Classical Heisenberg spins on the diamond lattice, with J₁, J₂, J₃ and J₅

The infinite diamond lattice has sites (0,0,0), (1,1,1), repeated with periods (2,2,0), (2,0,2) and (0,2,2), with metric R² = x² + y² + z². Each site has a classical unit vector S in three dimensions, and H = Σ J Sᵢ·Sⱼ, counting each pair once, with couplings labelled by symmetry class.

class | R² | example | pairs per site
1 | 3 | (0,0,0) to (1,1,1) | 2
2 | 8 | (0,0,0) to (2,2,0) | 6
3 | 11 | (0,0,0) to (−3,1,1) | 6
5 | 19 | (0,0,0) to (3,3,1) | 6

Bound the ground-state energy per site, E₀, for (J₁, J₂, J₃, J₅) = (10, 3, 1, −1), (8, 5, −6, −2), (20, 4, −3, 3) and (−3, −1, 1, 1).

Decimal bounds are rounded outwards (lower ones down, upper ones up). The field that saturates the spins is rounded up, and gaps come from the printed bounds.

The Luttinger–Tisza method relaxes |S| = 1 on every site to ⟨|S|²⟩ = 1 on average. The energy is then a quadratic form in Fourier modes, so E₀ ≥ min λ(k), where λ is the lowest eigenvalue of Λ = ½ Σ J e^(ik·r), summed over the separations r from one sublattice to another. Here k·r = ux + vy + wz, and the sublattices are those of (0,0,0) and (1,1,1). The nonzero upper entries are
Λ₁₁ = Λ₂₂ = 2J₂(cos 2u cos 2v + cos 2u cos 2w + cos 2v cos 2w)
Λ₁₂ = 2J₁(cos u cos v cos w − i sin u sin v sin w) + 2J₃(cos 3u cos v cos w + i sin 3u sin v sin w + cos u cos 3v cos w + i sin u sin 3v sin w + cos u cos v cos 3w + i sin u sin v sin 3w) + 2J₅(cos 3u cos 3v cos w − i sin 3u sin 3v sin w + cos 3u cos v cos 3w − i sin 3u sin v sin 3w + cos u cos 3v cos 3w − i sin u sin 3v sin 3w)

Symmetric points of the zone, with some exact eigenvalues, are:
k₁ = (0°, 0°, 0°): 6J₂ − 2J₁ − 6J₃ − 6J₅, 2J₁ + 6J₂ + 6J₃ + 6J₅
k₂ = (90°, 0°, 0°): −2J₂ (×2)
k₃ = (90°, 45°, 0°): −2J₂ (×2)
k₄ = (45°, 45°, 45°): 3J₃ − J₁ − 3J₅, J₁ − 3J₃ + 3J₅

For (10, 3, 1, −1), in terms of each class's mean C = ⟨Sᵢ·Sⱼ⟩, the energy per site is E = 20C₁ + 18C₂ + 6C₃ − 6C₅ ≥ −50. A squared sum of the spins a, b, c, … of a cluster is never negative, and averaging it over the cluster's symmetry images constrains these means. Brackets give the classes of its pairs. Elaborate squares can do better than simple ones, but are listed only where they match the best bound from λ.
On the centred tetrahedron a (0,0,0), b (2,2,0), c (1,1,1), d (2,0,2), e (0,2,2) [ac, bc, cd, ce in class 1; ab, ad, ae, bd, be, de in 2], ⟨|a + b + 2c + d + e|²⟩ = 8 + 16C₁ + 12C₂, so L₁ = 2 + 4C₁ + 3C₂ ≥ 0.
On the tetrahedron a (0,0,0), b (−2,2,0), c (−2,0,2), d (1,3,3) [ab, ac, bc in 2; ad, bd, cd in 5], L₂ = ⟨|a + b + c − 2d|²⟩ = 7 + 6C₂ − 12C₅ ≥ 0.
On the octahedron a (1,−1,−1), b (2,−2,0), c (0,0,0), d (3,−1,1), e (1,1,1), f (2,0,2) [ab, ac, bd, ce, df, ef in 1; ad, ae, bc, bf, cf, de in 2; af, be, cd in 3], ⟨|a + b + c + d + e + f|²⟩ = 6 + 12C₁ + 12C₂ + 6C₃, so L₃ = 1 + 2C₁ + 2C₂ + C₃ ≥ 0.
On a (1,−1,−1), b (0,0,0), c (−2,2,0), d (−2,0,2), e (0,2,2) [ab in 1; bc, bd, be, cd, ce, de in 2; ac, ad, ae in 5], ⟨|2a + b − c − d − e|²⟩ = 8 + 4C₁ − 12C₅, so L₄ = 2 + C₁ − 3C₅ ≥ 0. So E + 79/6 = (5/3)L₁ + (1/6)L₂ + 6L₃ + (4/3)L₄ ≥ 0.
In floating point, λ = −2, −6, −6, −4 at the symmetric points. The least found is −13.0280, at k = (61.8°, 0°, 0°). A grid of N steps along each reciprocal period misses at most B(2π/N)²/8, where B sums bounds on Λ's second derivatives in those phases. With B = 72, the grids N = 8, 64, 8192 (refined only where needed, in interval arithmetic) have the least λ = −12.7521, −13.0279, −13.02795, and so prove E₀ ≥ −18.4, −13.115, −13.0280, in 1 s.
Coplanar spins at azimuth k·r + φ on the site at r (one φ for each sublattice), with k = (61.8°, 0°, 0°), φ = (0°, 180°), all at polar angle 90° (as whenever none is given), have C = (−0.472551, −0.035594, 0.016820, 0.506191) and E ≤ −13.0279. So −13.0280 ≤ E₀ ≤ −13.0279. Relative to the size of the upper bound, the gaps were 284% (bonds), 1.1% (squares) and 0.00077% (Luttinger–Tisza, all from the grid and rounding). The lower bound used only ⟨|S|²⟩ = 1, so it holds for every mode. The uniform mode has eigenvalue 38, so at magnetization M, E ≥ −13.0280 + 51.028M², and a field h ≥ 102.06, which adds −hM, saturates the spins.

For (8, 5, −6, −2), E = 16C₁ + 30C₂ − 36C₃ − 12C₅ ≥ −94.
On the tetrahedron a (3,1,−1), b (2,−2,0), c (0,0,0), d (2,0,2) [bc, bd, cd in 2; ab, ac, ad in 3], L₅ = ⟨|b + c + d − 2a|²⟩ = 7 + 6C₂ − 12C₃ ≥ 0.
On the tetrahedron a (0,0,0), b (2,2,0), c (3,−1,1), d (1,1,1) [ad, bd in 1; ab, cd in 2; ac, bc in 3], ⟨|a + b − c + d|²⟩ = 4 + 4C₁ − 4C₃, so L₆ = 1 + C₁ − C₃ ≥ 0.
On the octahedron a (3,1,−1), b (1,3,−1), c (0,0,0), d (3,3,1), e (2,0,2), f (0,2,2) [ab, ad, bd, ce, cf, ef in 2; ac, ae, bc, bf, de, df in 3; af, be, cd in 5], ⟨|c + e + f − a − b − d|²⟩ = 6 + 12C₂ − 12C₃ − 6C₅, so L₇ = 1 + 2C₂ − 2C₃ − C₅ ≥ 0. So E + 131/5 = (8/5)L₁ + (1/5)L₅ + (48/5)L₆ + 12L₇ ≥ 0.
Here λ = −2, −10, −10, −20 at the symmetric points. The least found is −22.0260, at k = (69.6°, 32.7°, 32.7°). With B = 171, the grids N = 8, 64, 8192 have the least λ = −21.9706, −22.0192, −22.0260, and so prove E₀ ≥ −35.2, −22.23, −22.0261, in 10 s.
Coplanar spins with k = (69.6°, 32.7°, 32.7°), φ = (0°, −131.3°) have C = (−0.368425, −0.152318, 0.370571, −0.148245) and E ≤ −22.0259. So −22.0261 ≤ E₀ ≤ −22.0259. The gaps were 327% (bonds), 19% (squares) and 0.00091% (Luttinger–Tisza, all from the grid and rounding).

For (20, 4, −3, 3), E = 40C₁ + 24C₂ − 18C₃ + 18C₅ ≥ −100.
On the parallelogram a (0,0,0), b (2,2,0), c (−1,−1,1), d (1,1,1) [ac, ad, bd in 1; ab, cd in 2; bc in 5], ⟨|a + b + c + d|²⟩ = 4 + 6C₁ + 4C₂ + 2C₅, so L₈ = 2 + 3C₁ + 2C₂ + C₅ ≥ 0.
On the sites of L₄, ⟨|2a + b + c + d + e|²⟩ = 8 + 4C₁ + 12C₂ + 12C₅, so L₉ = 2 + C₁ + 3C₂ + 3C₅ ≥ 0. So E + 38 = 18L₆ + 6L₈ + 4L₉ ≥ 0.
Here λ = −16, −8, −8, −38 at the symmetric points. The least found is −38, at k₄.
Collinear spins with k = (45°, 45°, 45°), φ = (0°, −135°) have C = (−1/2, 0, 1/2, −1/2) and E = −38. So E₀ = −38. The gaps were 163% (bonds) and 0 (squares).

For (−3, −1, 1, 1), E = −6C₁ − 6C₂ + 6C₃ + 6C₅ ≥ −24.
On the rectangle a (2,−2,0), b (0,0,0), c (3,−1,1), d (1,1,1) [ac, bd in 1; ab, cd in 2; ad, bc in 3], ⟨|a − b − c + d|²⟩ = 4 − 4C₁ − 4C₂ + 4C₃, so L₁₀ = 1 − C₁ − C₂ + C₃ ≥ 0. So E + 12 = 6L₁₀ + 6(1 + C₅) ≥ 0.
Here λ = −12, 2, 2, −3 at the symmetric points. The least found is −12, at k₁.
Collinear spins with k = (0°, 0°, 0°), φ = (0°, 180°) have C = (−1, 1, −1, −1) and E = −12. So E₀ = −12. The gaps were 100% (bonds) and 0 (squares).